Weighted clusters for the spin-1 Heisenberg model in a field on the body-centred cubic lattice, h = 8

Spins 1 sit on the infinite body-centred cubic lattice. Its 3D cell has one site (A), and A(1,0,0) is A shifted by (1,0,0) cells. Each cell's four bonds are equivalent, with J = 1: A–A(1,0,0), A–A(0,1,0), A–A(0,0,1), A–A(1,1,1).
H = Σ J Sᵢ·Sⱼ − h Σ Sᶻᵢ counts each bond once, with h = 8 and ħ = 1. Bound the ground-state energy per site, e.

Bounds are rounded outwards (lower ones down, upper ones up), and a tiny safety margin can shift even round values. Gaps and percentages come from the printed numbers.

Let c be the mean of ⟨S·S⟩ over the bonds and m that of ⟨Sᶻ⟩ over the sites. Then e = 4c − 8m. Let each bond take the field |J| from each end. One bond has S·S = −2, −1, 1 at total spin 0, 1, 2, and its lowest levels there are −2, −2, −1. Term by term, e ≥ −4 × 2 = −8.0000.

Any state bounds e from above. These repeat a unit along the given cell vectors, perhaps with commuting or disjoint gates on top, so that interval arithmetic can evaluate them on the infinite lattice.
optimized unit | repeated by | e ≤
two unentangled spins | (1,1,0) (1,0,1) (0,1,1) | −6 + 10⁻⁶
two spins with 8 commuting gates exp(−iθSᶻSᶻ), one a bond, in local axes | (1,1,0) (1,0,1) (0,1,1) | −6.1438
one 8-site cluster | (2,2,2) (1,0,−1) (0,2,0) | −6.0611
one 8-site cluster joined by two 3-site and one 2-site gate | (2,2,2) (1,0,−1) (0,2,0) | −6.0878

For Anderson's cluster bound, spread one cell's total couplings, 4 for c and −8 for m, over the matching terms in a cluster, to make an operator W. Averaged over its symmetry copies, ⟨W⟩ = e in the ground state, so e ≥ λ for its lowest eigenvalue λ. The weights can be tuned, and other terms added with weights that cancel over equivalent places, since neither changes that average. These are five of 21 clusters tried with tuned weights, each the best trade-off of bound and simplicity in its size range, except III, picked as a weaker contrast:
I, A with three of its eight neighbours: A, A(0,−1,0), A(0,0,−1), A(1,1,1)
II, A with four of its eight neighbours: A, A(−1,0,0), A(0,−1,0), A(0,0,−1), A(1,1,1)
III, a bond with two of its 14 neighbours and two further sites: A, A(1,0,0), A(−1,0,0), A(2,0,0), A(−2,0,0), A(3,0,0)
IV, A with six of its eight neighbours: A, A(0,−1,0), A(0,0,−1), A(1,1,1), A(0,1,0), A(0,0,1), A(−1,−1,−1)
V, A with its eight neighbours: A, A(1,0,0), A(−1,0,0), A(0,1,0), A(0,−1,0), A(0,0,1), A(0,0,−1), A(1,1,1), A(−1,−1,−1)

The table has certified lower bounds on e, with the number of free weights in brackets. The gap is from a row's best bound to the best trial state's energy, relative to that energy's magnitude, 6.1438.
cluster | sites | bonds | equal weights | tuned weights | added one- and two-site terms | added three-site terms | gap | seconds
I | 4 | 3 | −9.3334 | −6.9799 (1) | −6.9361 (3) | none free | 13% | 0.4
II | 5 | 4 | −9.8001 | −6.7443 (1) | −6.7129 (3) | none free | 9.3% | 0.8
III | 6 | 5 | −7.4815 | −7.0005 (4) | −6.9797 (28) | −6.9774 (92) | 14% | 5
IV | 7 | 6 | −10.3810 | −6.4964 (1) | −6.4820 (3) | none free | 5.5% | 2
V | 9 | 8 | −10.7223 | −6.3727 (1) | −6.3644 (3) | not run | 3.6% | 8
On V, tuned weights close 95% of the gap from −10.7223 and added one- and two-site terms 0.18%. The 5 sites of II beat the 6 of III by 0.2645.

Number the sites of V from 1 to 9. Each row's terms share its weight evenly.
for | terms | equal weight | mean in a ground state of that W | tuned weight
c | 1–2, 1–3, 1–4, 1–5, 1–6, 1–7, 1–8, 1–9 | 4 | −1.125 | 4
m | 1 | −8/9 | −0.875 | −4.14
m | 2, 3, 4, 5, 6, 7, 8, 9 | −64/9 | 0.984 | −3.86
Equal weights let m be −0.875 on site 1 but 0.984 on the equivalent site 2. Tuning gives these two terms the weights −4.1 and −0.48, and both means become 0.457 in a mixture of the tuned W's lowest states. For total Sᶻ = 2, 3, 4, 5, 6, W's lowest levels are −6.2295, −6.3202, −6.3727, −6.3725, −6.2930, and no other sector goes below the least of them. With these rounded weights, interval Cholesky factorization proves W ≥ −6.3727, so e ≥ −6.3727.

That optimum still tells apart operators that the lattice makes equivalent. Added terms equalize the set below, the best of up to four tried, using one of the two further free weights.
added terms | mean beforehand | weight
(Sᶻ₁)² | 0.619 | 0.5
(Sᶻ₂)², (Sᶻ₃)², (Sᶻ₄)², (Sᶻ₅)², (Sᶻ₆)², (Sᶻ₇)², (Sᶻ₈)², (Sᶻ₉)² | 0.582 | −0.5
The three earlier weights are now 4, −4.4, −3.6. With this rounding, W ≥ −6.3651, so e ≥ −6.3651, a gain of 0.0076. The table's −6.3644 comes from a separate certificate, with all three free weights tuned to seven decimals.

The best lower bound is the table's entry for V with added one- and two-site terms, whose certificate isn't printed. So −6.3644 ≤ e ≤ −6.1438, which is 0.1438 to 0.3644 below the unentangled state's −6. Diagonalizing 10 sites with periods (2,2,0) (1,0,2) (1,−1,−1) gives an uncertified −4.3000, which the upper bound rules out for the infinite lattice.
uncertified mean | optimum of cluster V | best trial state | difference × coefficient in e
c | −0.6702 | −0.5841 | 0.3444
m | 0.4604 | 0.4759 | −0.1240
The last column adds up to 0.2204, which differs from cluster V's gap of 0.2206 owing to rounding.

Retuning cluster IV, without added terms, at other values of h gives these bounds, beside its uncertified means:
h | e ≥ | c | m
2 | −4.7809 | −1.14 | 0.12
4 | −5.1226 | −1.05 | 0.23
6 | −5.6927 | −0.91 | 0.34
10 | −7.5384 | −0.46 | 0.57
12 | −8.8008 | −0.06 | 0.71
16 | −12.0001 | 0.65 | 0.91
Used as a trial state at another h, the original ground state has energy e + (−m)(h − 8), which can't be below that row's bound. Since e ≤ −6.1438, h = 12 gives m ≤ (−8.8008 + 6.1438)/(−4) ≤ 0.665 and h = 4 gives m ≥ (−5.1226 + 6.1438)/4 ≥ 0.255.